A one-dimensional cluster A₂BC with contact forces

The real line holds two bosons A of mass 1, one particle B of mass 2 and one particle C of mass 1. H = Σpᵢ²/2mᵢ + Σgᵢⱼδ(xᵢ − xⱼ) over six pairs (ħ = 1), where g(AA) = −1, g(AB) = −2, g(AC) = −2 and g(BC) = −2. Is A₂BC stable, and where is the bottom E of its spectrum?

Decimal bounds, including those on the margin of stability, are rounded outwards (lower ones down, upper ones up). Percentages come from the printed bounds.

A pair of reduced mass μ has the cusp exp(−κ|x|), with κ = −μg: κ(AA) = 1 × 1/2 = 1/2, κ(AB) = 2 × 2/3 = 4/3, κ(AC) = 2 × 1/2 = 1 and κ(BC) = 2 × 2/3 = 4/3. So A₂ is bound at −½ × 1/2 × 1 = −1/4, AB is bound at −½ × 4/3 × 2 = −4/3, AC is bound at −½ × 1 × 2 = −1 and BC is bound at −½ × 4/3 × 2 = −4/3.

Hall–Post: the internal kinetic energy is the sum of the pairs' relative ones with weights (mᵢ + mⱼ)/5, and each weight divides that pair's energy. That gives E ≥ −(1/4)/(2/5) − 2 × (4/3)/(3/5) − 2 × 1/(2/5) − (4/3)/(3/5) = −295/24 ≥ −12.2917.

Barta: E is at least the least Hψ/ψ of any positive ψ. The product ψ of the six cusps cancels every δ, and decays in each gap at the rate a = Σκ of the pairs spanning it. With vᵢ = −∂ᵢ ln ψ/mᵢ, the six orderings up to reflection have
ordering | a | v | Hψ/ψ = −Σ½mv² | probability, rounded to sum to 1
AABC | 17/6, 14/3, 10/3 | −17/6, −11/6, 2/3, 10/3 | −289/72 − 121/72 − 4/9 − 50/9 = −421/36 | 0.1667
AACB | 17/6, 14/3, 4 | −17/6, −11/6, 2/3, 2 | −289/72 − 121/72 − 2/9 − 4 = −119/12 | 0.1390
ABAC | 17/6, 25/6, 10/3 | −17/6, −2/3, 5/6, 10/3 | −289/72 − 4/9 − 25/72 − 50/9 = −373/36 | 0.1867
ABCA | 17/6, 25/6, 17/6 | −17/6, −2/3, 4/3, 17/6 | −289/72 − 4/9 − 8/9 − 289/72 = −337/36 | 0.2197
ACAB | 17/6, 25/6, 4 | −17/6, −4/3, 1/6, 2 | −289/72 − 8/9 − 1/72 − 4 = −107/12 | 0.1556
BAAC | 4, 25/6, 10/3 | −2, −1/6, 5/6, 10/3 | −4 − 1/72 − 25/72 − 50/9 = −119/12 | 0.1323
The least value, in AABC, proves E ≥ −421/36 ≥ −11.6945. The probabilities go as 1/Πa, and averaging with their unrounded values gives E ≤ −10.0184.

The v need not be a gradient. Squaring ∂ᵢ + mᵢvᵢ proves E ≥ −max Σ½mv² whenever the separation speeds of two neighbours, before and after their exchange, add up to at least −2g: 2 for AA, 4 for AB, 4 for AC and 4 for BC. The optimum rounds to this, with v reversed and negated in mirror images.
ordering | v | Σ½mv²
AABC | −2.67, −1.67, 0.65, 3.05 | 10.03265
AACB | −2.82, −1.82, 0.48, 2.08 | 10.074
ABAC | −2.77, −0.71, 0.97, 3.24 | 10.0598
ABCA | −2.88, −0.71, 1.29, 3.02 | 10.04355
ACAB | −3.03, −1.43, 0.27, 2.1 | 10.05935
BAAC | −2.04, −0.1, 0.9, 3.3 | 10.0166
In ABCA, for instance, AB has 2.17 + 1.83 = 4 with BACA, BC has 2 + 2 = 4 with ACBA and CA has 1.73 + 2.27 = 4 with ABAC. Hence E ≥ −10.074.

For an upper bound, let the rate in a gap depend freely on the two groups that it separates: a = 2.9 for A–ABC, 4.1 for B–A₂C, 3.2 for C–A₂B, 4.6 for A₂–BC and 4.2 for AB–AC.
ordering | probability | v | Σ½mv² | contacts Σga
AABC | 0.1750 | −2.9, −1.7, 0.7, 3.2 | 11.26 | −2.9 − 9.2 − 6.4 = −18.5
AACB | 0.1366 | −2.9, −1.7, 0.5, 2.05 | 9.978 | −2.9 − 9.2 − 8.2 = −20.3
ABAC | 0.1917 | −2.9, −0.65, 1, 3.2 | 10.25 | −5.8 − 8.4 − 6.4 = −20.6
ABCA | 0.2115 | −2.9, −0.65, 1.3, 2.9 | 9.678 | −5.8 − 8.4 − 5.8 = −20
ACAB | 0.1496 | −2.9, −1.3, 0.1, 2.05 | 9.258 | −5.8 − 8.4 − 8.2 = −22.4
BAAC | 0.1356 | −2.05, −0.1, 1, 3.2 | 9.828 | −8.2 − 4.2 − 6.4 = −18.8
The unrounded entries give E ≤ −10.0276, and sums of 3, 8 and 24 such functions, with identical particles told apart and then symmetrized, give −10.0329, −10.0363 and −10.0374 (0.87 s).

Against E ≤ −10.0374, relative gaps are 22% for Hall–Post, 17% for Barta and 0.10% for the unrounded v, whose bound is −10.0476 (20 ms). Uncertified, the optimum's multipliers (and the trial state) give probability 0.208 (0.211) to ABCA, 0.194 (0.192) to ABAC and 0.187 (0.180) to AABC, the trial state's three likeliest orderings, while ⟨δ⟩ is 1.44 (1.45) for AA, 1.95 (1.95) for AB, 1.70 (1.68) for AC and 2.04 (2.04) for BC.

The same bound on the fragments gives thresholds of at least −4.8890 for A + ABC, at least −3.6219 for C + A₂B, at least −2.8728 for B + A₂C, −7/3 for AB + AC and −19/12 for A₂ + BC. So A₂BC is stable, by at least 5.1484, or about 51% of |E|.